Slowest relaxation of a stirred mixture of 3 species

N particles react by
2A ⇌ B + C, k = 2 forward, 9 back
A + B ⇌ 2B, k = 1 forward, 3 back
A + C ⇌ 2B, k = 1 forward, 6 back
2B ⇌ 2C, k = 4 forward, 1 back
B + C ⇌ 2C, k = 2 forward, 1 back
at rates k·nn′/N, or k·n(n − 1)/N for like reactants. Bound the master equation's least nonzero decay rate Δ, over all compositions, as N → ∞.

All bounds are rounded outwards (lower ones down, upper ones up). The percentage width comes from the printed bounds.

Write dp/dt = −Hp/N. Detailed balance holds at A:B:C = 3:1:2, so H is similar to a sum of positive terms hᵢⱼ, one for each pair of particles. Two particles: H = [[4,0,0,0,−9,0], [0,1,0,−6,0,0], [0,0,1,−12,0,0], [0,−1,−1,26,0,−2], [−4,0,0,0,11,−2], [0,0,0,−8,−2,4]] on AA,AB,AC,BB,BC,CC. So a pair term has norm at most 219/8.

Upper bounds. The fractions obey a′ = −4a² − ab − ac + 9b² + 18bc, b′ = 2a² + ab + 2ac − 23b² − 11bc + 3c², c′ = 2a² − ac + 14b² − 7bc − 3c². Near an equilibrium, linear observables are eigenfunctions up to an error of order 1/√N, so each nonzero eigenvalue x of the linearized dynamics is at least Δ. Its matrix is minus the Jacobian. For example, by composition A:B:C,
3:1:2 has [[27,−51,−15], [−17,65,−7], [−10,−14,22]]/6, x(x² − 19x + 74) = 0, so Δ ≤ (19 − √65)/2 ≤ 5.4689.

Lower bounds. H² sums products of pair terms that coincide (≥ 0), share one particle (T) or are disjoint (R ≥ 0). If T + tR ≥ κH for n particles and some fixed t, averaging over the n-subsets of N particles gives T + tR(n − 3)/(N − 3) ≥ κH(N − 2)/(n − 2). For large N the left side is at most H², so Δ ≥ κ/(n − 2). For n = 3, κ is the least generalized eigenvalue away from the zero mode. On the class of connected states on which H acts:
AAA,AAB,AAC,ABB,ABC,ACC,BBB,BBC,BCC,CCC: H = [[12,0,0,0,−9,0,0,0,0,0], [0,6,0,−6,0,0,0,−18,0,0], [0,0,6,−12,0,0,0,0,−18,0], [0,−2,−2,28,0,−2,−18,0,0,0], [−12,0,0,0,13,−2,−36,−6,0,0], [0,0,0,−8,−2,6,0,−12,0,0], [0,0,0,−2,−1,0,78,0,−2,0], [0,−4,0,0,−1,−2,0,48,−2,−6], [0,0,−4,0,0,0,−24,−4,26,−6], [0,0,0,0,0,0,0,−8,−4,12]], T = [[96,0,0,0,−90,0,324,54,0,0], [0,54,0,−42,18,36,108,−702,18,108], [0,0,54,−84,0,0,648,72,−306,54], [0,−14,−14,148,12,−8,−1422,60,60,0], [−120,24,0,48,142,−8,−2304,−180,60,0], [0,48,0,−32,−8,18,216,−312,24,0], [12,4,12,−158,−64,6,4074,6,−148,12], [12,−156,8,40,−30,−52,36,1430,−102,−168], [0,8,−68,80,20,8,−1776,−204,470,−114], [0,32,8,0,0,0,96,−224,−76,108]], κ = −7.460
That proves nothing.

Lower bounds on Δ as n grows. Knabe's version uses only the n-particle gap ε and the pair term's norm, and the other columns are κ/(n − 2):
n | largest matrix | gap ε of H ≥ | Knabe (ε − 219/8)/(n − 2) | t = 0 | t = 1 | t = 100 | seconds
3 | 10 | 1.827 | none | fails (≈ −7.5) | fails (≈ −7.5) | fails (≈ −7.5) | 0.02
4 | 15 | 4.663 | none | fails (≈ −3.4) | fails (≈ −2.5) | 4.98 | 0.02
5 | 21 | 8.933 | none | fails (≈ −1.9) | fails (≈ −0.20) | 5.34 | 0.02
7 | 36 | 21.58 | none | fails (≈ −0.46) | 2.40 | 5.420 | 0.02
10 | 66 | 46.32 | 2.36 | 0.561 | 4.09 | 5.443 | 0.04
15 | 136 | 73.87 | 3.57 | 1.31 | 4.63 | 5.454 | 0.09
25 | 351 | 128.6 | 4.40 | 1.88 | 5.00 | 5.4611 | 0.6

So 5.4611 ≤ Δ ≤ 5.4689, a width of 0.14% of the upper bound. A worst state (uncertified) at n = 25, t = 100 has mean composition 49:16:35%, against 50:17:33% for the best equilibrium above.